Local-energy lower bounds in the M = 0⁺ sector of charges −3, −1, +4 with masses 1, 1, 6 in a plane

Particles 1, 2 and 3 have charges −3, −1, +4 and masses 1, 1, 6, and move in a continuous plane, with 1/r potentials. With ħ = 1,
H = p₁²/2 + p₂²/2 + p₃²/12 − 12/r₁ − 4/r₂ + 3/r₁₂,
where r₁ and r₂ are measured from particle 3 and p₃ = −p₁ − p₂.
The M = 0⁺ sector has angular momentum 0 and even parity under reflection. Its continuum starts at E∞ = −246.85714285…, the 1s energy of the pair (1, 3), whose reduced mass is 6/7. Bound the bottom E₁ of its spectrum from below without knowing any higher level, with gaps relative to the binding energy B = E∞ − E₁.

Bounds and the final range are rounded outwards (lower ends down, upper ends up). Gaps come from the printed numbers.

Barta's inequality. Take φ = exp(−S), which needn't be normalizable. Writing ψ = φf gives ⟨H⟩ = ∫ |φ|² Σᵢ|∇ᵢf|²/(2mᵢ) + ⟨Hφ/φ⟩, so E₁ is at least the infimum of the local energy Hφ/φ = V + Σᵢ(ΔᵢS − |∇ᵢS|²)/(2mᵢ). The poles of the potential V cancel if S's slope in each distance is exactly that pair's reduced mass times its attraction, divided by ½ (in a plane), here (6/7) × 12/0.5, (6/7) × 4/0.5 and −0.5 × 3/0.5. That gives S₀ = (144/7)r₁ + (48/7)r₂ − 3r₁₂ and, with θᵢ the angle at particle i,
Hφ/φ = −1983/7 + (432/7) cos θ₁ + (144/7) cos θ₂ − (1152/49) cos θ₃.
This is least on a straight line, since a stationary triangle would need all three cosines' coefficients to share a strict sign. With particle 1, 2 or 3 in the middle it is −17049/49, −13017/49 or −8697/49, so E₁ ≥ −17049/49. Dropping the repulsion and p₃² gives −320, which is better. From above, 140 Hylleraas terms give E₁ ≤ −249.129, which sets the scale B ≈ 2.272.

Cubic corrections. Take S = S₀ + P/(ℓ² + r₁² + r₂²) with ℓ = 0.09, where the cubic P leaves those slopes unchanged wherever two particles meet. Hφ/φ is concave in P, so the best P solves a convex problem. Its terms were dropped one at a time, always the one least missed on a sample of triangles. The table admits them in the reverse order, and gives the best bound so far:
term added | E₁ ≥ | gap/B
r₂(r₁² − r₁₂²) | −17049/49 | 43
r₁₂² | −313.7 | 28
r₁³ | −284.2 | 15
r₁₂³ | −284.1 | 15
[r₁r₂(r₁ + r₂ − r₁₂) + r₁₂(r₁² + r₂²)/2] | −283.7 | 15
r₁(r₂² − r₁₂²) | −280.9 | 14
r₂³ | −275.4 | 12
r₁² | −272.2 | 10
r₂² | −270.7 | 9.5
r₁₂(r₁² − r₂²) | −270.2 | 9.3
With all the terms, ℓ = 0.02 gives −274.9, ℓ = 0.04 gives −271, ℓ = 0.2 gives −276.7 and ℓ = 0.5 gives −294.4.

Certificates. Clearing denominators turns Hφ/φ − E into a polynomial of degree 11, and its Bernstein coefficients are checked to be nonnegative on boxes of size and shape that cover all triangles, however large. With P's coefficients rounded, which can cost a little,
P = 0.07r₁₂² − 2.5r₂(r₁² − r₁₂²) proves E₁ ≥ −313.9;
P = 0.155r₁₂² − 2.01r₁³ − 1.45r₂(r₁² − r₁₂²) proves E₁ ≥ −284.3;
P = 0.135r₁² + 0.123r₁₂² − 3.77r₁³ − 1.55r₂³ − 1.42r₁₂³ − 2.11r₁(r₂² − r₁₂²) − 3.12r₂(r₁² − r₁₂²) + 2.89[r₁r₂(r₁ + r₂ − r₁₂) + r₁₂(r₁² + r₂²)/2] proves E₁ ≥ −272.5. On a few triangles, the local energy of S₀ compares as follows with that for the last P, whose three parts use the unrounded slopes:
r₁, r₂, r₁₂ | Hφ/φ for S₀ | S's three slopes | V | terms linear in S | quadratic term | Hφ/φ
0.03, 0.06, 0.03 | −348 | 20.5, 6.09, −1.42 | −367 | 432 | −309 | −244
0.03, 0.15, 0.12 | −348 | 20.4, 5.06, 0.698 | −401.667 | 420.414 | −263.590 | −244.843
0.03, 0.15, 0.18 | −177 | 20.5, 5.33, 0.757 | −410 | 408 | −263 | −265
0.06, 0.03, 0.03 | −266 | 19.0, 6.71, −1.57 | −233.3 | 267.3 | −241.5 | −207.5
0.06, 0.09, 0.12 | −217 | 19.3, 6.21, 0.397 | −219 | 199 | −241 | −261
0.06, 0.3, 0.3 | −259 | 20.1, 4.62, 1.04 | −203.33 | 198.75 | −258.07 | −262.65
0.09, 0.12, 0.15 | −230 | 18.3, 6.00, 0.648 | −146.67 | 125.34 | −226.92 | −248.25
0.15, 0.06, 0.12 | −248 | 16.6, 7.23, −0.0536 | −122 | 133 | −203 | −192

What holds the cubic bound down at ℓ = 0.09. The dual optimum (uncertified) is a distribution over the triangles where Hφ/φ is least. Each row merges nearby triangles and shows the heaviest:
weight | r₁, r₂, r₁₂
49% | 0.046, 0.136, 0.165
17% | infinitely large, as ≈ 0 : 1.00 : 1.00 (flat)
17% | 0.0343, 0.0343, ≈ 0 (flat)
9% | infinitely large, as 1.00 : 1.00 : ≈ 0 (flat)
6% | ≈ 0, 0.0997, 0.0997 (flat)
2% | 0.0925, ≈ 0, 0.0925 (flat)
< 1% | all others

Higher degrees. Take S = S₀ + P/(ℓ² + r₁² + r₂²)ⁿ, with P of degree 2n + 1 and ℓ from a coarse scan:
n | coefficients | ℓ | E₁ ≥ | gap/B | seconds
1 | 10 | 0.09 | −270.2 | 9.3 | 0.7
2 | 40 | 0.09 | −251.45 | 1.0 | 7
3 | 98 | 0.09 | −249.577 | 0.20 | 40
So −249.577 ≤ E₁ ≤ −249.129. The binding energy lies between 2.271 and 2.720.